E⊗e Jahn–Teller model with spin–orbit splitting: bounds on ⟨b†b⟩

A doublet (σz = ±1, σ₊ = σ₋† = |↑⟩⟨↓|) couples to the two circular components a and b of an untruncated vibration. In units of a's quantum,
H = a†a + b†b + 0.5σz + 0.4(aσ₊ + a†σ₋) + 0.4(b†σ₊ + bσ₋).
Enclose ⟨b†b⟩ in the lowest of the states that H connects to |0,0,↓⟩ (no quanta in a, none in b).

Bounds, which may include a small safety margin, are rounded outwards (lower ones down, upper ones up), and pivots are rounded down. Widths come from the printed numbers.

aσ₊ annihilates |0,0,↓⟩, and b†σ₊ and a†σ₋ alternately generate |0,0,↓⟩, |0,1,↑⟩, |1,1,↓⟩, |1,2,↑⟩, |2,2,↓⟩, …. In this chain d(n) = ⟨n|H|n⟩ and β(n) = ⟨n−1|H|n⟩², counting sites from 0.
|j,j,↓⟩: d(2j) = j + j − 0.5 = 2j − 0.5, β(2j) = 0.16j.
|j,j+1,↑⟩: d(2j+1) = j + (j+1) + 0.5 = 2j + 1.5, β(2j+1) = 0.16(j+1).
Thus d = −0.5, 1.5, 1.5, 3.5, 3.5, 5.5, 5.5, 7.5, … and β = 0, 0.16, 0.16, 0.32, 0.32, 0.48, 0.48, 0.64, ….

The lowest state is a trial state for H + εb†b, whose lowest level therefore obeys E(ε) ≤ E(0) + ε⟨b†b⟩. So E(0) is needed from above, and E(±ε) from below. The state ψ = (50, −10, 2) has Σψ² = 2604 and Σdψ² = −1250 + 150 + 6 = −1094, and the links subtract 2(500√0.16 + 20√0.16) ≥ 416, so ⟨H⟩ ≤ (−1094 − 416)/2604 ≤ −0.5798. Its own value of b†b, (100 + 4)/2604 ≈ 0.0399, is no bound.

For ε = 0.05, d(2j) = 2.05j − 0.5 and d(2j+1) = 2.05j + 1.55. For any weight q > 0, a link can lower the energy by at most qψ(n)² + (β/q)ψ(n−1)², by a completed square. So H ≥ diag R, with R(n) = d(n) − q(n) − β(n+1)/q(n+1) and q(0) = 0. The weights q(2j) = 1.6j and q(2j+1) = 1.6(j+1) give
R(2j) = 2.05j − 0.5 − 1.6j − 0.1 = 0.45j − 0.6,
R(2j+1) = 2.05j + 1.55 − 1.6(j+1) − 0.1 = 0.45j − 0.15.
Beyond site 3, R(n) ≥ R(4) = 0.3 ≥ x = −0.5782, so there the pivots of H − x, eliminated inwards by p(n) = d(n) − x − β(n+1)/p(n+1), are at least q(n). From q(4) = 3.2, rounding down:
p(3): 4.1782 − 0.32/3.2 → 4.0782
p(2): 2.1282 − 0.32/4.0782 → 2.0497
p(1): 2.1282 − 0.16/2.0497 → 2.0501
p(0): 0.0782 − 0.16/2.0501 → 0.0001
All are positive, so E(0.05) ≥ −0.5782.

For ε = −0.05, d(2j) = 1.95j − 0.5 and d(2j+1) = 1.95j + 1.45. The same q gives R(2j) = 0.35j − 0.6 and R(2j+1) = 0.35j − 0.25. Beyond site 3, R(n) ≥ R(4) = 0.1 ≥ x = −0.5822, and from q(4) = 3.2:
p(3): 3.9822 − 0.32/3.2 → 3.8822
p(2): 2.0322 − 0.32/3.8822 → 1.9497
p(1): 2.0322 − 0.16/1.9497 → 1.9501
p(0): 0.0822 − 0.16/1.9501 → 0.0001
So E(−0.05) ≥ −0.5822.

Hence ⟨b†b⟩ ≥ (−0.5782 + 0.5798)/0.05 = 0.032 and ⟨b†b⟩ ≤ (−0.5798 + 0.5822)/0.05 = 0.048. With more digits in the energies, and ⟨b†b⟩ ≈ 0.0400 as the scale:
last site kept | ε | lower | upper | width/⟨b†b⟩
1 | ±0.1 | −0.001 | 0.079 | 2.0
1 | ±0.01 | −0.34 | 0.42 | 19
1 | ±0.001 | −3.71 | 3.79 | 188
3 | ±0.1 | 0.0380 | 0.0422 | 0.11
3 | ±0.01 | 0.0394 | 0.0406 | 0.030
3 | ±0.001 | 0.0369 | 0.0431 | 0.16
5 | ±0.1 | 0.0380 | 0.0422 | 0.11
5 | ±0.01 | 0.03980 | 0.04021 | 0.010
5 | ±0.001 | 0.039979 | 0.040021 | 0.0011

The curvature −E″(0) ≈ 0.040 adds about 0.040|ε| to the width at small ε, while errors in the energies are divided by |ε|. From the row with last site 5 and ε = ±0.001, 0.039979 ≤ ⟨b†b⟩ ≤ 0.040021.